Overlapping pair projectors on a graph of eight sites and eight bonds

Each site has d states, and Pᵢⱼ projects two sites on the pair state (i,j) = Σₖ|kk⟩/√d. Enclose the lowest eigenvalue E₀ of
  (a) H = −2P₁₂ − P₂₃ − P₂₄ − 2P₃₅ − P₃₆ − P₄₆ − 2P₄₇ − 2P₆₈, with d = 5
  (b) H = −P₁₂ − 4P₂₃ − 3P₂₄ − 3P₃₅ − P₃₆ − 4P₄₆ − 4P₄₇ − 4P₆₈, with d = 3

Bounds, including intermediate ones, are rounded outwards (lower ones down, upper ones up). Percentages come from the rounded numbers as printed.

(a) Giving each term its own lowest eigenvalue, E₀ ≥ −12. Two projectors that share a site obey PP′P = P/d², so their ranges overlap by 1/d. Divide each bond's coupling into weights w for its two ends. Around one site, Σ wP is then at most the top eigenvalue of the Gram matrix with diagonal w and other entries √(ww′)/d. That matrix is diagonal plus rank one, so a number λ, no less than any w, is at least that eigenvalue if Σ w/(dλ − (d − 1)w) ≤ 1. Split −H into the left sides of
  2P₁₂ + (1/2)P₂₃ + (1/2)P₂₄ ≤ 2.06, as 2/2.3 + 0.5/8.3 + 0.5/8.3 ≤ 0.9901
  (1/2)P₂₃ + 2P₃₅ + (1/2)P₃₆ ≤ 2.06, as 0.5/8.3 + 2/2.3 + 0.5/8.3 ≤ 0.9901
  (1/2)P₂₄ + (1/2)P₄₆ + 2P₄₇ ≤ 2.06, as 0.5/8.3 + 0.5/8.3 + 2/2.3 ≤ 0.9901
  (1/2)P₃₆ + (1/2)P₄₆ + 2P₆₈ ≤ 2.06, as 0.5/8.3 + 0.5/8.3 + 2/2.3 ≤ 0.9901
So E₀ ≥ −8.24.

For an upper bound, take 4a + b with a = (1,2)(3,5)(4,7)(6,8), b = (1,2)(3,5)(4,6)(7,8). Two such products, drawn together, form loops, and overlap by d^(loops − pairs). Pᵢⱼ multiplies that by 1 if i and j are an odd number of steps apart on a loop, by 1/d if an even number, and by 1/d² if on different loops. So
  ⟨a|H|a⟩ = −(8 + 4/25) = −204/25
  ⟨a|b⟩ = 1/5, ⟨a|H|b⟩ = −(1/5)(9 + 3/25) = −228/125
  ⟨b|H|b⟩ = −(5 + 7/25) = −132/25
and ⟨H⟩ = [16·(−204/25) + 8·(−228/125) − 132/25]/[16 + 8·(1/5) + 1] = −6268/775 ≤ −8.0877.

Hence −8.24 ≤ E₀ ≤ −8.0877, a gap of 2.0% of the trial energy's depth below the spectrum's mean (at −12/25).

(b) Term by term, E₀ ≥ −24. Split −H into the left sides of
  P₁₂ + P₂₃ + (1/2)P₂₄ ≤ 1.46, as 1/2.38 + 1/2.38 + 0.5/3.38 ≤ 0.9883
  3P₂₃ + 3P₃₅ + (1/2)P₃₆ ≤ 4.1, as 3/6.3 + 3/6.3 + 0.5/11.3 ≤ 0.9967
  (5/2)P₂₄ + 2P₄₆ + 4P₄₇ ≤ 5.01, as 2.5/10.03 + 2/11.03 + 4/7.03 ≤ 0.9996
  (1/2)P₃₆ + 2P₄₆ + 4P₆₈ ≤ 4.46, as 0.5/12.38 + 2/9.38 + 4/5.38 ≤ 0.9972
So E₀ ≥ −15.03.

For an upper bound, take 2a + 2b + c with a = (1,2)(3,5)(4,7)(6,8), b = (1,5)(2,3)(4,7)(6,8), c = (1,7)(2,4)(3,5)(6,8). So
  ⟨a|H|a⟩ = −(12 + 12/9) = −40/3
  ⟨a|b⟩ = 1/3, ⟨a|H|b⟩ = −(1/3)(16 + 8/9) = −152/27
  ⟨a|c⟩ = 1/3, ⟨a|H|c⟩ = −(1/3)(15 + 9/9) = −16/3
  ⟨b|H|b⟩ = −(12 + 12/9) = −40/3
  ⟨b|c⟩ = 1/9, ⟨b|H|c⟩ = −(1/9)(19 + 5/9) = −176/81
  ⟨c|H|c⟩ = −(10 + 14/9) = −104/9
and ⟨H⟩ = [4·(−40/3) + 8·(−152/27) + 4·(−16/3) + 4·(−40/3) + 4·(−176/81) − 104/9]/[4 + 8·(1/3) + 4·(1/3) + 4 + 4·(1/9) + 1] ≤ −14.3764.

Hence −15.03 ≤ E₀ ≤ −14.3764, a gap of 5.6% of the trial energy's depth below the spectrum's mean (at −8/3). Numerically (uncertified) E₀ ≈ −14.7553, so the upper bound has 58% of the slack.